Three lower bounds compared for a sum of exponentials

(a) A particle in three dimensions has H = −∇² + V with V = −36e^(−r) + 16e^(−2r) (ħ²/2m = 1). E₀ is its lowest energy. Bound E₀ by a solvable potential, by a factorization and by Temple's inequality.
(b) As in (a), with V = −60e^(−r) + 16e^(−2r).

Bounds are rounded outwards (lower ones down, upper ones up), and energy variances are rounded up. Gaps, percentages and ratios of misses come from the rounded numbers as printed.

(a) The ground state has no node, so work among s states. On u = rψ, with u(0) = 0, H acts as −u″ + Vu. Put z = 1 − e^(−r) ∈ (0, 1), so that z′ = 1 − z and V = −20 + 4z + 16z².

The Hulthén potential V₀ = −3/z has levels eₙ = −(3 + (n + 1)²)²/(2n + 2)² while (n + 1)² < 3, and a continuum from −3. Since
  z(V − V₀ + 42/5) = 3 − 58z/5 + 4z² + 16z³ = (z − 2/5)²(57/5 + 16z) + (27/5)(z − 7/15)² ≥ 0
min–max gives E₀ ≥ −4 − 42/5 = −62/5.

For real W(r), integrating ‖u′ + Wu‖² by parts gives H = A†A + U, with A = d/dr + W and U = V + W′ − W² (it is enough to treat u that vanish near r = 0). As A†A ≥ 0, E₀ ≥ inf U, and a number lies under U if the difference can be written with no negative term. With W = a/z + bz, U = −(a² + a)/z² + a/z − 2ab + b − 20 + (4 − b)z + (16 − b²)z², and inf U is largest near a = −0.848 and b = 4.09. For W = 102z/25 − 21/(25z),
  W′ = 21/(25z²) − 21/(25z) + 102/25 − 102z/25 and W² = 441/(625z²) − 4284/625 + 10404z²/625
  U = 84/(625z²) − 21/(25z) − 5666/625 − 2z/25 − 404z²/625
  z²(U + 263/25) = 84/625 − 21z/25 + 909z²/625 − 2z³/25 − 404z⁴/625 = (z − 1/3)²[(1 − z)(434/375 + 404z/625) + 53/1875] + 1/375 + 121z/16875 ≥ 0
so E₀ ≥ −263/25 = −10.52.

Let E₁ be the bottom of the rest of the spectrum in this sector. The Hulthén potential V₀ = −9/z has levels eₙ = −(9 + (n + 1)²)²/(2n + 2)² while (n + 1)² < 9, and a continuum from −9. Since
  z(V − V₀ − 25/8) = 9 − 185z/8 + 4z² + 16z³ = 16z(z − 5/8)² + 24(z − 235/384)² + 71/6144 ≥ 0
min–max gives E₁ ≥ −169/16 + 25/8 = −119/16 > −15/2. If E₁ ≥ ρ, then (H − E₀)(H − ρ) ≥ 0, so a state of mean energy η < ρ and variance σ² gives Temple's bounds η − σ²/(ρ − η) ≤ E₀ ≤ η.

For u = (1 + 3z)φ with φ = z e^(−2r), (H + 10)u = (−1/z + 23 − 74z + 28z² + 48z³)φ. Averaging over the normalized φ², ⟨zⁿ⁺¹⟩/⟨zⁿ⟩ = (n + 3)/(n + 7), so ⟨1/z²⟩ = 15, ⟨1/z⟩ = 3, ⟨z⟩ = 3/7, ⟨z²⟩ = 3/14, ⟨z³⟩ = 5/42, ⟨z⁴⟩ = 1/14, ⟨z⁵⟩ = 1/22 and ⟨z⁶⟩ = 1/33. Then
  ‖u‖² = ⟨1 + 6z + 9z²⟩ = 1 + 18/7 + 27/14 = 11/2
  (u, (H + 10)u) = ⟨−1/z + 20 − 5z − 194z² + 132z³ + 144z⁴⟩ = −3 + 20 − 15/7 − 291/7 + 110/7 + 72/7 = −5/7
  ‖(H + 10)u‖² = ⟨1/z² − 46/z + 677 − 3460z + 6668z² − 1936z³ − 6320z⁴ + 2688z⁵ + 2304z⁶⟩ = 15 − 138 + 677 − 10380/7 + 10002/7 − 4840/21 − 3160/7 + 1344/11 + 768/11 = 212/21
so η = −10 + (−5/7)/(11/2) = −780/77 and σ² = (212/21)/(11/2) − (10/77)² < 1.82. Thus E₀ ≥ −780/77 − 1.82/(−15/2 + 780/77) > −10.822.

So −10.520 ≤ E₀ ≤ −10.129, a gap of 4.0% of the zero-point energy (9.78). Numerically (uncertified) E₀ ≈ −10.2152. On the same scale the lower bounds −12.400, −10.520 and −10.822 miss it by 22%, 3.1% and 6.2%, and the upper by 0.88%. Here the factorization comes 0.6068/0.3048 ≈ 2.0 times closer than Temple's inequality.

(b) Put z = 1 − e^(−r) ∈ (0, 1), so that z′ = 1 − z and V = −44 + 28z + 16z².

The Hulthén potential V₀ = −5/z has levels eₙ = −(5 + (n + 1)²)²/(2n + 2)² while (n + 1)² < 5, and a continuum from −5. Since
  z(V − V₀ + 18) = 5 − 26z + 28z² + 16z³ = (z − 1/3)²(35/3 + 16z) + 27(z − 10/27)² ≥ 0
min–max gives E₀ ≥ −9 − 18 = −27.

With W = a/z + bz, U = −(a² + a)/z² + a/z − 2ab + b − 44 + (28 − b)z + (16 − b²)z², and inf U is largest near a = −0.755 and b = 5.77. For W = 17z/3 − 2/(3z),
  W′ = 2/(3z²) − 2/(3z) + 17/3 − 17z/3 and W² = 4/(9z²) − 68/9 + 289z²/9
  U = 2/(9z²) − 2/(3z) − 277/9 + 67z/3 − 145z²/9
  z²(U + 51/2) = 2/9 − 2z/3 − 95z²/18 + 67z³/3 − 145z⁴/9 = (z − 1/4)²[(1 − z)(11/6 + 145z/9) + 101/144] + (1/3)(z − 7/16)² ≥ 0
so E₀ ≥ −51/2 = −25.5.

The Hulthén potential V₀ = −11/z has levels eₙ = −(11 + (n + 1)²)²/(2n + 2)² while (n + 1)² < 11, and a continuum from −11. Since
  z(V − V₀ + 4) = 11 − 40z + 28z² + 16z³ = (z − 1/2)²(44 + 16z) ≥ 0
min–max gives E₁ ≥ −225/16 − 4 = −289/16 > −55/3.

For u = (1 + 4z)φ with φ = z e^(−3r), (H + 23)u = (−1/z + 35 − 156z + 128z² + 64z³)φ. Averaging over the normalized φ², ⟨zⁿ⁺¹⟩/⟨zⁿ⟩ = (n + 3)/(n + 9), so ⟨1/z²⟩ = 28, ⟨1/z⟩ = 4, ⟨z⟩ = 1/3, ⟨z²⟩ = 2/15, ⟨z³⟩ = 2/33, ⟨z⁴⟩ = 1/33, ⟨z⁵⟩ = 7/429 and ⟨z⁶⟩ = 4/429. Then
  ‖u‖² = ⟨1 + 8z + 16z²⟩ = 1 + 8/3 + 32/15 = 29/5
  (u, (H + 23)u) = ⟨−1/z + 31 − 16z − 496z² + 576z³ + 256z⁴⟩ = −4 + 31 − 16/3 − 992/15 + 384/11 + 256/33 = −9/5
  ‖(H + 23)u‖² = ⟨1/z² − 70/z + 1537 − 11176z + 33168z² − 35456z³ − 3584z⁴ + 16384z⁵ + 4096z⁶⟩ = 28 − 280 + 1537 − 11176/3 + 22112/5 − 70912/33 − 3584/33 + 114688/429 + 16384/429 = 21551/715
so η = −23 + (−9/5)/(29/5) = −676/29 and σ² = (21551/715)/(29/5) − (9/29)² < 5.11. Thus E₀ ≥ −676/29 − 5.11/(−55/3 + 676/29) > −24.34.

So −24.34 ≤ E₀ ≤ −23.31, a gap of 5.0% of the zero-point energy (20.6). Numerically (uncertified) E₀ ≈ −23.438. On the same scale the lower bounds −27.00, −25.50 and −24.34 miss it by 17%, 10% and 4.4%, and the upper by 0.62%. Here Temple's inequality comes 2.062/0.902 ≈ 2.3 times closer than the factorization.